How strongly is ¹¹B⁺–¹³²Xe bound?

Let ρ = r/(2.6 Å) > 0 be the scaled separation in ¹¹B⁺–¹³²Xe, and u = 1/ρ. At rotational quantum number J, in cm⁻¹,

H = −B d²/dρ² + BJ(J + 1)u² + V, B = 0.2454, V = −3610u⁴ − 8770u⁶ − 32790u⁸ + 77530u¹⁰ − 49520u¹² + 10320u¹⁴.

B belongs to the reduced mass 10.16 daltons. V was fitted to counterpoise-corrected CCSD(T) energies in a diffuse triple-zeta basis from 2.0 to 7.8 Å (rms error 0.9% of the depth), so its coefficients are not the true long-range constants. The rounded numbers define H, whose continuum starts at 0.

Bound the lowest energy E at J = 0, and find the highest J at which H has a negative eigenvalue. All claims are about this model, not about experiment.

Bounds, including the tabulated min U and any figure marked "at least" or "at most", are rounded outwards (lower ones down, upper ones up). The percentages below come from the printed numbers.

V is lowest at u = 1.0208 (r = 2.547 Å), so E ≥ −6880.5. The harmonic quantum there is 320.0. For any W(u), H = B(−d/dρ + W)(d/dρ + W) + U at J = 0, with U = V − 0.2454(W² + u² dW/du), so E ≥ min U. The wall 10320u¹⁴ keeps U bounded below only if W has degree at most 7, with a top coefficient of at most 206 in size. With a constant and one power, the bounds and their slack (the distance to the best upper bound below, −6721.8369) are:

W | min U | slack/zero-point energy (159)
166 − 163u | −6839 | 74%
166 − 160u² | −6798 | 48%
165.9 − 158u³ | −6756 | 21%
113 − 104u⁴ | −6769 | 30%
78 − 70u⁵ | −6786 | 40%
55 − 48u⁶ | −6801 | 50%
40 − 34u⁷ | −6814 | 58%

The best of these has U ≈ −6754.10 + 12864.95u³ − 3493.68u⁴ − 14896.17u⁶ − 32790.00u⁸ + 77530.00u¹⁰ − 49520.00u¹² + 10320.00u¹⁴, with minima −6754.1 at u = 0, −6755.3 at u = 1.02 and −6440.1 at u = 1.29. Each row below adds the power for which the search found the highest bound (the time is for its last solution alone):

added | W | min U | slack | time
u | 165.12 + 8u − 164u³ | −6753 | 20% | 200 ms
u⁶ | −165.06727 + 715.92207u − 638.50429u³ + 98.83393u⁶ | −6721.8434 | 0.0041% | 300 ms

From above, ρ^619 exp(−630ρ) has ⟨uⁿ⟩ = 1260ⁿ(1238 − n)!/1238!. Its kinetic energy is 78.7383 and ⟨V⟩ = −3892.3655 − 9866.6303 − 38617.3980 + 95894.8913 − 64536.3626 + 14217.3311, so E ≤ −6721.795. With the same exponential, Ritz's method gives −6721.8352 with ρ^618 to ρ^621 and −6721.8369 with ρ^616 to ρ^625. The dissociation energy of ¹¹B⁺–¹³²Xe thus lies in [6721.8369, 6721.8434] cm⁻¹, at least 97.6% of the well's depth. The harmonic level, min V plus half the quantum or −6720.5, is too high by at least 1.3.

Rotation unbinds the pair once 0.2454J(J + 1) + U/u² ≥ 0 everywhere. With W = 0, V/u² ≥ −7161.18, which rules out J ≥ 171. With W = −126.5109u + 1348.7432u² − 2583.88746u³ + 2797.83095u⁴ − 2285.02193u⁵ + 853.98777u⁶ − 42.52925u⁷,

U/u² ≈ −3896.583 + 83083.592u − 608554.476u² + 1881413.623u³ − 3638314.674u⁴ + 5112499.130u⁵ − 5419423.206u⁶ + 4248892.117u⁷ − 2430392.635u⁸ + 1016137.809u⁹ − 276185.096u¹⁰ + 17825.591u¹¹ + 9876.136u¹² ≥ −7038.698,

and 0.2454·169·170 = 7050.342 rules out J ≥ 169. At J = 168, 60 powers of ρ give an energy of at most −61.8. So the last bound rotational level of ¹¹B⁺–¹³²Xe has J = 168.

Gaps and ratios use the printed bounds unless stated. Intermediate decimals and uncertified values are each rounded from full precision. The final lower bound is that of the W with 4 adjustable terms.